Energy bounds for the spin-3/2 transverse-field Ising chain with bonds from the substitution A → AB, B → AAAA

An infinite chain has spins Sₙ of length 3/2 (ħ = 1). A bond of type A adds −SˣₙSˣₙ₊₁ to H, and one of type B adds −0.75 SˣₙSˣₙ₊₁. Each site adds −0.75 Sᶻₙ. The letters are those of the infinite word that A → AB, B → AAAA generates. Bound the ground-state energy per site, e.

Bounds are rounded outwards (lower ones down, upper ones up). Gaps come from the printed bounds.

The word begins ABAAAAABABABABABAAAAABAA. The letter counts transform by [[1, 4], [1, 0]], with leading eigenvalue (1 + √17)/2, so A and B have frequencies (7 − √17)/4 and (−3 + √17)/4. Counting longer words in the substituted ones gives theirs likewise. Share each term equally among the windows of three spins that hold it. H is the sum of the windows' operators, so e is at least the mean of their lowest levels.

bonds | frequency | operator | lowest level
AA | (5 − √17)/2 | −0.5 Sˣ₁Sˣ₂ − 0.5 Sˣ₂Sˣ₃ − 0.25 Sᶻ₁ − 0.25 Sᶻ₂ − 0.25 Sᶻ₃ | −2.4050
AB | (−3 + √17)/4 | −0.5 Sˣ₁Sˣ₂ − 0.375 Sˣ₂Sˣ₃ − 0.25 Sᶻ₁ − 0.25 Sᶻ₂ − 0.25 Sᶻ₃ | −2.1480
BA | (−3 + √17)/4 | −0.375 Sˣ₁Sˣ₂ − 0.5 Sˣ₂Sˣ₃ − 0.25 Sᶻ₁ − 0.25 Sᶻ₂ − 0.25 Sᶻ₃ | −2.1480

So e ≥ −2.2607.

On four spins equal shares give −2.2624. Shares may depend on the word, if they still add up along the chain. These optimized and rounded ones do better:

bonds | frequency | operator | lowest level
AAA | (15 − 3√17)/8 | −0.24 Sˣ₁Sˣ₂ − 0.52 Sˣ₂Sˣ₃ − 0.24 Sˣ₃Sˣ₄ − 0.1 Sᶻ₁ − 0.28 Sᶻ₂ − 0.28 Sᶻ₃ − 0.09 Sᶻ₄ | −2.3914
AAB | (5 − √17)/8 | −0.24 Sˣ₁Sˣ₂ − 0.76 Sˣ₂Sˣ₃ − 0.37 Sˣ₃Sˣ₄ − 0.1 Sᶻ₁ − 0.38 Sᶻ₂ − 0.5 Sᶻ₃ − 0.17 Sᶻ₄ | −3.3263
ABA | (−3 + √17)/4 | −0.01 Sᶻ₄ | −0.0150
BAA | (5 − √17)/8 | −0.38 Sˣ₁Sˣ₂ − 0.76 Sˣ₂Sˣ₃ − 0.24 Sˣ₃Sˣ₄ − 0.16 Sᶻ₁ − 0.48 Sᶻ₂ − 0.36 Sᶻ₃ − 0.09 Sᶻ₄ | −3.3223
BAB | (−11 + 3√17)/8 | −0.38 Sˣ₁Sˣ₂ − Sˣ₂Sˣ₃ − 0.37 Sˣ₃Sˣ₄ − 0.16 Sᶻ₁ − 0.58 Sᶻ₂ − 0.58 Sᶻ₃ − 0.17 Sᶻ₄ | −4.2565

So e ≥ −2.2480.

From above, cut the chain into blocks in symmetrized ground states, so that cut bonds average to zero. For example, open blocks have ground energies −2.866 for A, −2.547 for B, −7.581 for AAA, −7.120 for AAB, −7.065 for ABA and −6.659 for BAB. Optimized cuts give e ≤ −1.433 for blocks of up to 2 spins, −1.822 for 4, −1.978 for 6 and −2.033 for 8. With up to six, the main blocks are AAAAA (54% of the spins), ABABA (30%) and ABAAA (8%). After 7 substitutions A and B become blocks of 622 and 984 spins that tile the chain with the frequencies of A and B. On them, matrix-product states of bond dimension 16 have energies of at most −1391.317 and −2215.119, so the mean energy over the mean length gives e ≤ −2.2423.

In the optimized lower bounds below, each window may pass to the next any operator on their common spins, which can beat the shares printed above. A gap is the distance to −2.2423, as a fraction of |e| ≈ 2.2423.

spins | words | equal shares | gap | optimized | gap | time
3 | 3 | −2.2607 | 0.82% | −2.2447 | 0.11% | 0.1 s
4 | 5 | −2.2624 | 0.90% | −2.2446 | 0.10% | 9 s

Hence −2.2446 ≤ e ≤ −2.2423. The lower bound comes from the optimized windows of four spins in this table, by a separate certificate that is not printed.